Charge transfer with four strictly correlated electrons on 7 sites of a triangular lattice

A finite lattice model has four electrons, at most one per site. Along two unit vectors at 60°, the sites are A (0,0), B (1,0), C (2,0), D (0,1), E (1,1), F (2,1), G (0,2):

  A B C
   D E F
    G

The gate-screened pair energy 120(1/r − 1/√(r² + 16)) is rounded to w = 91, 42, 33, 20 at squared distances r² = 1, 3, 4, 7. For 0 ≤ x ≤ 0.8 the mean occupations are ρ = A 0.1 + x, B 1 − x, C 0.5, D 0.8, E 1 − x, F 0.2 + x, G 0.4. A plan is a mixture of configurations (lists of occupied sites) with these means, and V(x) is the least mean repulsion of any plan.

The pair energies are
   B  C  D  E  F  G
A 91 33 91 42 20 33
B    91 91 91 42 42
C       42 91 91 33
D          91 33 91
E             91 91
F                42

Lower bounds. For a potential u on the sites, let c be the least of repulsion minus summed u over the 35 configurations. Averaging over a plan gives V(x) ≥ c + Σ u_i ρ_i(x), a line of slope u_A + u_F − u_B − u_E. Each u below is optimal at the stated x, and a configuration that attains c is in brackets.
1. At x = 0, u = (9, 125, 58, 116, 165, 0, 58) has c = 390 − 357 = 33 (ABEG) and Σuρ = 435.9 − 281x, so V ≥ 468.9 − 281x.
2. At x = 0.8, u = (0, 31, 13, 71, 71, 0, 13) has c = 270 − 44 = 226 (ABFG) and Σuρ = 170.5 − 102x, so V ≥ 396.5 − 102x.
3. Lines 1 and 2 cross at x ≈ 0.40, where u = (0, 80, 53, 71, 102, 22, 4) has c = 270 − 106 = 164 (ABFG) and Σuρ = 271.3 − 160x, so V ≥ 435.3 − 160x.
4. Lines 1 and 3 cross at x ≈ 0.28, where u = (18, 120, 53, 85, 120, 0, 18) has c = 323 − 209 = 114 (ABCG) and Σuρ = 343.5 − 222x, so V ≥ 457.5 − 222x.
5. Lines 2 and 3 cross at x ≈ 0.67, where u = (0, 71, 44, 71, 102, 22, 4) has c = 270 − 97 = 173 (ABFG) and Σuρ = 257.8 − 151x, so V ≥ 430.8 − 151x.
6. Lines 1 and 4 cross at x ≈ 0.19, where u = (18, 125, 58, 125, 165, 0, 58) has c = 390 − 366 = 24 (ABEG) and Σuρ = 444 − 272x, so V ≥ 468 − 272x.
7. Lines 3 and 4 cross at x ≈ 0.36, where u = (0, 98, 53, 71, 102, 4, 4) has c = 270 − 106 = 164 (ABFG) and Σuρ = 285.7 − 196x, so V ≥ 449.7 − 196x.
8. Lines 4 and 6 cross at x = 0.21, where u = (18, 125, 58, 85, 125, 0, 18) has c = 323 − 219 = 104 (ABCG) and Σuρ = 356 − 232x, so V ≥ 460 − 232x.

Upper bounds. At both ends, and wherever the highest line changes, a plan attains it:
x = 0: 0.4 BCDE + 0.2 BDEF + 0.2 BDEG + 0.1 ABEG + 0.1 BCEG costs 0.4·497 + 0.2·439 + 0.2·497 + 0.1·390 + 0.1·439 = 468.9.
Lines 1 and 6, x = 0.9/9 = 0.1: 0.3 BCDE + 0.3 BDEF + 0.1 ABEG + 0.1 ACEG + 0.1 BCDG + 0.1 BDEG costs 0.3·497 + 0.3·439 + 0.1·390 + 0.1·323 + 0.1·390 + 0.1·497 = 440.8.
Lines 6 and 8, x = 8/40 = 0.2: 0.4 BDEF + 0.2 BCDG + 0.1 ABEG + 0.1 ACDE + 0.1 ACEG + 0.1 BCDE costs 0.4·439 + 0.2·390 + 0.1·390 + 0.1·390 + 0.1·323 + 0.1·497 = 413.6.
Lines 8 and 4, x = 2.5/10 = 0.25: 0.45 BDEF + 0.2 BCDG + 0.15 ACDE + 0.1 ACEG + 0.05 ABCG + 0.05 ABEG costs 0.45·439 + 0.2·390 + 0.15·390 + 0.1·323 + 0.05·323 + 0.05·390 = 402.
Lines 4 and 7, x = 7.8/26 = 0.3: 0.4 BDEF + 0.2 ACDE + 0.2 BCDG + 0.1 ABFG + 0.1 ACEG costs 0.4·439 + 0.2·390 + 0.2·390 + 0.1·270 + 0.1·323 = 390.9.
Lines 7 and 3, x = 14.4/36 = 0.4: 0.3 ACDE + 0.2 BDEF + 0.2 BDFG + 0.1 ABFG + 0.1 ACEG + 0.1 BCDF costs 0.3·390 + 0.2·439 + 0.2·341 + 0.1·270 + 0.1·323 + 0.1·390 = 371.3.
Lines 3 and 5, x = 4.5/9 = 0.5: 0.2 ACDE + 0.2 ACDF + 0.2 BDEF + 0.2 BDFG + 0.1 ABFG + 0.1 ACEG costs 0.2·390 + 0.2·310 + 0.2·439 + 0.2·341 + 0.1·270 + 0.1·323 = 355.3.
Lines 5 and 2, x = 34.3/49 = 0.7: 0.4 ACDF + 0.2 ADEF + 0.2 BDFG + 0.1 ABFG + 0.1 ACEG costs 0.4·310 + 0.2·368 + 0.2·341 + 0.1·270 + 0.1·323 = 325.1.
x = 0.8: 0.4 ACDF + 0.2 ADEF + 0.1 ABFG + 0.1 ACFG + 0.1 ADFG + 0.1 BDFG costs 0.4·310 + 0.2·368 + 0.1·270 + 0.1·252 + 0.1·310 + 0.1·341 = 314.9.
Mixing neighbouring plans attains it in between, so V is exact throughout. Its greatest sag below its end-to-end chord is 20.6, and relative to that the largest gap was 74% with 2 lines, 24% with 3, 7.4% with 4, 7.3% with 5 or 6 and 1.9% with 7.

At a kink two potentials are optimal, so their difference stops a combination of counts n from fluctuating:
x | slope | in every optimal plan
0.1 | −281 → −272 | n(AD) = 1
0.2 | −272 → −232 | n(DEG) = 2
0.25 | −232 → −222 | n(BCE) = 2
0.3 | −222 → −196 | 11n(F) + 9n(C) + 2n(DG) − 2n(B) = 11, and also n(CF) = 1
0.4 | −196 → −160 | n(F) − n(B) = 0
0.5 | −160 → −151 | n(BC) = 1
0.7 | −151 → −102 | 40n(G) + 31n(AD) + 9n(F) − 9n(B) = 71, and also n(ADG) = 2
For any bias b between −151 and −102, V(x) − bx is least at x = 0.7.